Density-matrix bounds for diphosphane (H₂PPH₂) as it twists about P1–P2, (6e, 6o)

The model geometry is C2h, with these bond lengths in Å: P1–P2 2.25; P1–H1, P1–H2, P2–H3, P2–H4 1.43. Angle: H1–P1–P2 93°. Dihedrals: H2–P1–P2–H3 −88°, H1–P1–P2–H3 180°. From there the two halves turn rigidly about P1–P2, until the dihedral H1–P1–P2–H3 is θ = 0°, 30°, 60°, 90°, 120°, 150° and 180°. At each point H is the Coulomb Hamiltonian of 6 electrons in the 6 natural orbitals of a ¹A CASSCF/def2-SVP solution, with 14 inner orbitals (7 a, 7 b) kept full. This finite model is defined by its integrals in double precision, and its lower bounds say nothing about the continuum.

Orbitals at 180° (C2 labels; main atomic weights):
1 (a): σ(P–P, P–H); P 3p 64%, H1/H4 1s 30%
2 (b): σ(P1–H1, P2–H4); H1/H4 1s 50%, P 3p 43%
3 (a): σ(P1–P2); P 3p 79%, H1/H4 1s 18%
4 (b): σ*(P1–P2); P 3p 84%, P 3s 11%
5 (a): σ*(P1–H1, P2–H4); H1/H4 1s 49%, P 3p 42%
6 (b): σ*(P1–H1, P2–H4); H1/H4 1s 47%, P 3p 41%

E(θ) is H's lowest singlet eigenvalue, in millihartree (mEh) from −683.576 hartree. The correlation energy will mean its depth below the restricted Hartree–Fock solution of H that is reached from Φ, the closed-shell determinant of these orbitals with most weight in that state. How do the lower bounds hold up along this path, and do MP2 or coupled cluster fall below them?

Energy bounds are rounded outwards (lower ones down, upper ones up), and MP2, CCSD and CCSD(T) energies towards E. The bounds' gaps, and the percentages that follow, come from the printed numbers.

⟨H⟩ is linear in the one- and two-electron density matrices (the moments), so its minimum under conditions that every state obeys is a lower bound, here certified in interval arithmetic. The minimizing moments are called the optimum. With annihilators a, occupations n = a†a and their total N, ⟨B†B⟩ ≥ 0 for any linear combination B of monomials aa (D), a†a† (Q) or a†a (G). For aaa (T1) or a†aa (T2), the three-electron terms cancel in ⟨B†B + BB†⟩ ≥ 0. The moments are spin-invariant, and obey the sum rules ⟨X(N − 6)⟩ = ⟨XS_z⟩ = 0 for X = 1 or a†a.

Full CI gives the trial state Ψ (¹A), which is numerically exact, so the gaps below are the lower bounds' own slack.
θ | natural occupations | weight of Φ | correlation energy | E ≤
0° | 1.98 1.98 1.97 0.02 0.02 0.02 | 0.97 | 44.0 | −34.978
30° | 1.98 1.98 1.97 0.02 0.02 0.02 | 0.97 | 44.0 | −37.953
60° | 1.98 1.98 1.97 0.02 0.02 0.02 | 0.96 | 44.1 | −41.781
90° | 1.98 1.98 1.97 0.02 0.02 0.02 | 0.96 | 44.3 | −42.139
120° | 1.98 1.98 1.97 0.03 0.02 0.02 | 0.96 | 44.2 | −41.940
150° | 1.98 1.98 1.97 0.03 0.02 0.02 | 0.96 | 43.9 | −42.916
180° | 1.98 1.98 1.97 0.03 0.02 0.02 | 0.97 | 43.7 | −43.586

Lower bounds, with each gap as a share of the correlation energy:
θ | DQ | DQG | DQG+T1 | DQG+T1+T2
0° | −78.7 (99.4%) | −36.697 (3.9%) | −35.087 (0.25%) | −34.987 (0.020%)
30° | −84.5 (106%) | −39.730 (4.0%) | −38.078 (0.28%) | −37.965 (0.027%)
60° | −92.4 (115%) | −43.769 (4.5%) | −41.956 (0.40%) | −41.797 (0.036%)
90° | −95.3 (120%) | −44.30 (4.9%) | −42.356 (0.49%) | −42.157 (0.041%)
120° | −93.2 (116%) | −44.13 (5.0%) | −42.152 (0.48%) | −41.957 (0.038%)
150° | −90.0 (107%) | −44.913 (4.5%) | −43.078 (0.37%) | −42.930 (0.032%)
180° | −87.6 (101%) | −45.327 (4.0%) | −43.704 (0.27%) | −43.597 (0.025%)
mean seconds | 0.08 | 0.1 | 0.3 | 1.0

Next is the DQG optimum, uncertified. An eigenvalue is the least value of a condition's mean square over B with coefficients of norm 1 (– if above −10⁻⁵).
θ | DQG gap | largest difference from Ψ's occupations | T1 eigenvalue | T2 eigenvalue | gap closed by T1
0° | 1.719 | 0.0026 | −0.0022 | −0.0032 | 94%
30° | 1.777 | 0.0024 | −0.0022 | −0.0032 | 93%
60° | 1.988 | 0.0023 | −0.0023 | −0.0036 | 91%
90° | 2.161 | 0.0022 | −0.0024 | −0.0038 | 90%
120° | 2.19 | 0.0023 | −0.0024 | −0.0039 | 90%
150° | 1.997 | 0.0023 | −0.0023 | −0.0036 | 92%
180° | 1.741 | 0.0022 | −0.0022 | −0.0032 | 93%

At 0°, Ψ has the leading weights |222000⟩ 0.965, |211011⟩ 0.0057, |112011⟩ 0.0037 (digits are occupations of that point's natural orbitals, in order). The DQG optimum violates T2, for example on orbitals 1 [σ(P–P, P–H)], 2 [σ(P1–H1, P2–H4)], 3 [σ(P1–P2)], 4 [σ*(P1–P2)] and 5, 6 [σ*(P1–H1, P2–H4)]. Take B₁ = a†₄↓a₅↑a₁↑, B₂ = a†₄↓a₆↑a₂↑ and B₃ = a†₄↓a₄↑a₃↑ (braces are anticommutators).
rounded mean of | Ψ | DQG
{B₁†, B₁} = n₁↑(1−n₄↓)n₅↑ + (1−n₁↑)n₄↓(1−n₅↑) = n₄↓ − n₁↑n₄↓ + n₁↑n₅↑ − n₄↓n₅↑ | 0.0126 | 0.0134
{B₂†, B₂} = n₂↑(1−n₄↓)n₆↑ + (1−n₂↑)n₄↓(1−n₆↑) | 0.0058 | 0.0054
{B₃†, B₃} = n₃↑n₄↑(1−n₄↓) + (1−n₃↑)(1−n₄↑)n₄↓ | 0.0035 | 0.0017
{B₁†, B₂} = [(1−n₄↓) + n₄↓]a†₁↑a†₅↑a₆↑a₂↑ = a†₁↑a†₅↑a₆↑a₂↑ | 0.0036 | 0.0034
{B₁†, B₃} = [(1−n₄↓) + n₄↓]a†₁↑a†₅↑a₄↑a₃↑ = a†₁↑a†₅↑a₄↑a₃↑ | 0.0044 | 0.0046
{B₂†, B₃} = [(1−n₄↓) + n₄↓]a†₂↑a†₆↑a₄↑a₃↑ = a†₂↑a†₆↑a₄↑a₃↑ | −0.0016 | −0.0014
For B = B₁ − B₂ − 2B₃, the last column gives ⟨B†B + BB†⟩ = 0.0134 + 0.0054 + 4×0.0017 − 2×0.0034 − 4×0.0046 − 4×0.0014 = −0.0052, against 0.0012 in Ψ. Alone, this 3×3 block, the better of two tried, gives E ≥ −36.552, closing 8.4% of the gap.

At 120°, where the DQG gap is largest in mEh, Ψ has the leading weights |222000⟩ 0.965, |112011⟩ 0.0068, |220200⟩ 0.0068. The DQG optimum violates T1, for example on orbitals 1 [σ(P–P, P–H)], 3 [σ(P1–P2)], 4 [σ*(P1–P2)] and 5 [σ*(P1–H1, P2–H4)]. Take B₁ = a₅↓a₅↑a₃↑, B₂ = a₄↓a₄↑a₁↑ and B₃ = a₄↓a₄↑a₃↑, with {B₁†, B₂} = 0.
rounded mean of | Ψ | DQG
{B₁†, B₁} = n₃↑n₅↑n₅↓ + (1−n₃↑)(1−n₅↑)(1−n₅↓) = 1 − n₃↑ − n₅↑ − n₅↓ + n₃↑n₅↑ + n₃↑n₅↓ + n₅↑n₅↓ | 0.0155 | 0.0145
{B₂†, B₂} = n₁↑n₄↑n₄↓ + (1−n₁↑)(1−n₄↑)(1−n₄↓) | 0.0152 | 0.0143
{B₃†, B₃} = n₃↑n₄↑n₄↓ + (1−n₃↑)(1−n₄↑)(1−n₄↓) | 0.0065 | 0.0058
{B₁†, B₃} = [n₃↑ + (1−n₃↑)]a†₅↑a†₅↓a₄↓a₄↑ = a†₅↑a†₅↓a₄↓a₄↑ | 0.0015 | 0.0045
{B₂†, B₃} = [n₄↑n₄↓ − (1−n₄↑)(1−n₄↓)]a†₁↑a₃↑ = −(1 − n₄↑ − n₄↓)a†₁↑a₃↑ | −0.0097 | −0.0090
For B = B₁ − 2B₂ − 3B₃, the last column gives ⟨B†B + BB†⟩ = 0.0145 + 4×0.0143 + 9×0.0058 − 6×0.0045 − 12×0.0090 = −0.0111, against 0.0094 in Ψ. Alone, this 3×3 block gives E ≥ −44.07, closing 2.7% of the gap.

That optimum also violates T2, for example on orbitals 1 [σ(P–P, P–H)], 4 [σ*(P1–P2)] and 6 [σ*(P1–H1, P2–H4)]. Take B₁ = a†₆↓a₄↑a₁↓ and B₂ = a†₄↓a₄↑a₁↓.
rounded mean of | Ψ | DQG
{B₁†, B₁} = n₁↓n₄↑(1−n₆↓) + (1−n₁↓)(1−n₄↑)n₆↓ = n₆↓ + n₁↓n₄↑ − n₁↓n₆↓ − n₄↑n₆↓ | 0.0119 | 0.0102
{B₂†, B₂} = n₁↓n₄↑(1−n₄↓) + (1−n₁↓)(1−n₄↑)n₄↓ | 0.0011 | 0.0004
{B₁†, B₂} = −[n₁↓n₄↑ − (1−n₁↓)(1−n₄↑)]a†₄↓a₆↓ = (1 − n₁↓ − n₄↑)a†₄↓a₆↓ | −0.0024 | −0.0031
In the last column the cross term's size exceeds the Cauchy–Schwarz limit √(0.0102×0.0004) = 0.0020. For B = B₁ + 3B₂, ⟨B†B + BB†⟩ = 0.0102 + 9×0.0004 − 6×0.0031 = −0.0048, against 0.0074 in Ψ. Alone, this 2×2 block gains next to nothing.

At 180°, Ψ has the leading weights |222000⟩ 0.965, |112011⟩ 0.0067, |220200⟩ 0.0065. The DQG optimum violates T2, for example on orbitals 3 [σ(P1–P2)], 4 [σ*(P1–P2)] and 6 [σ*(P1–H1, P2–H4)]. Take B₁ = a†₆↓a₄↑a₃↓ and B₂ = a†₄↓a₄↑a₃↓.
rounded mean of | Ψ | DQG
{B₁†, B₁} = n₃↓n₄↑(1−n₆↓) + (1−n₃↓)(1−n₄↑)n₆↓ = n₆↓ + n₃↓n₄↑ − n₃↓n₆↓ − n₄↑n₆↓ | 0.0053 | 0.0047
{B₂†, B₂} = n₃↓n₄↑(1−n₄↓) + (1−n₃↓)(1−n₄↑)n₄↓ | 0.0010 | 0.0003
{B₁†, B₂} = −[n₃↓n₄↑ − (1−n₃↓)(1−n₄↑)]a†₄↓a₆↓ = (1 − n₃↓ − n₄↑)a†₄↓a₆↓ | 0.0017 | 0.0022
In the last column the cross term's size exceeds the Cauchy–Schwarz limit √(0.0047×0.0003) = 0.0012. For B = B₁ − 2B₂, ⟨B†B + BB†⟩ = 0.0047 + 4×0.0003 − 4×0.0022 = −0.0029, against 0.0025 in Ψ. Alone, this 2×2 block gives E ≥ −45.290, closing 2.1% of the gap.

That optimum also violates T1, for example on orbitals 1 [σ(P–P, P–H)], 3 [σ(P1–P2)] and 4 [σ*(P1–P2)]. Take B₁ = a₄↑a₃↓a₃↑ and B₂ = a₄↑a₃↓a₁↑.
rounded mean of | Ψ | DQG
{B₁†, B₁} = n₃↑n₃↓n₄↑ + (1−n₃↑)(1−n₃↓)(1−n₄↑) = 1 − n₃↑ − n₃↓ − n₄↑ + n₃↑n₃↓ + n₃↑n₄↑ + n₃↓n₄↑ | 0.0024 | 0.0032
{B₂†, B₂} = n₁↑n₃↓n₄↑ + (1−n₁↑)(1−n₃↓)(1−n₄↑) | 0.0035 | 0.0020
{B₁†, B₂} = [n₃↓n₄↑ − (1−n₃↓)(1−n₄↑)]a†₃↑a₁↑ = −(1 − n₃↓ − n₄↑)a†₃↑a₁↑ | −0.0028 | −0.0031
In the last column the cross term's size exceeds the Cauchy–Schwarz limit √(0.0032×0.0020) = 0.0025. For B = B₁ + B₂, ⟨B†B + BB†⟩ = 0.0032 + 0.0020 − 2×0.0031 = −0.0010, against 0.0003 in Ψ. Alone, this 2×2 block gives E ≥ −45.304, closing 1.3% of the gap.

MP2, CCSD (iterated from the CISD amplitudes) and CCSD(T) are floating-point values for the same H, on the restricted Hartree–Fock solution that Φ relaxes to.
θ | HOMO–LUMO gap (hartree) | MP2 | CCSD | CCSD(T)
0° | 0.79 | −19.4 | −34.956 | −34.968
30° | 0.79 | −22.4 | −37.928 | −37.943
60° | 0.79 | −26.2 | −41.750 | −41.768
90° | 0.78 | −26.5 | −42.104 | −42.126
120° | 0.78 | −26.4 | −41.906 | −41.926
150° | 0.77 | −27.5 | −42.889 | −42.905
180° | 0.77 | −28.2 | −43.567 | −43.577
All the values shown lie above the upper bounds, and so above E.

One point's lower bound and another's upper bound enclose E(0°) − E(180°), which the trial energies put at 8.608.
conditions | at least | at most | width over that
DQG | −36.697 − (−43.586) = 6.889 | −34.978 − (−45.327) = 10.349 | 40%
DQG+T1 | −35.087 − (−43.586) = 8.499 | −34.978 − (−43.704) = 8.726 | 2.6%
DQG+T1+T2 | −34.987 − (−43.586) = 8.599 | −34.978 − (−43.597) = 8.619 | 0.23%
DQG+T1 proves that 180° is the lowest of these points in this orbital space, whereas DQG cannot rule out 60°, 90°, 120° or 150°.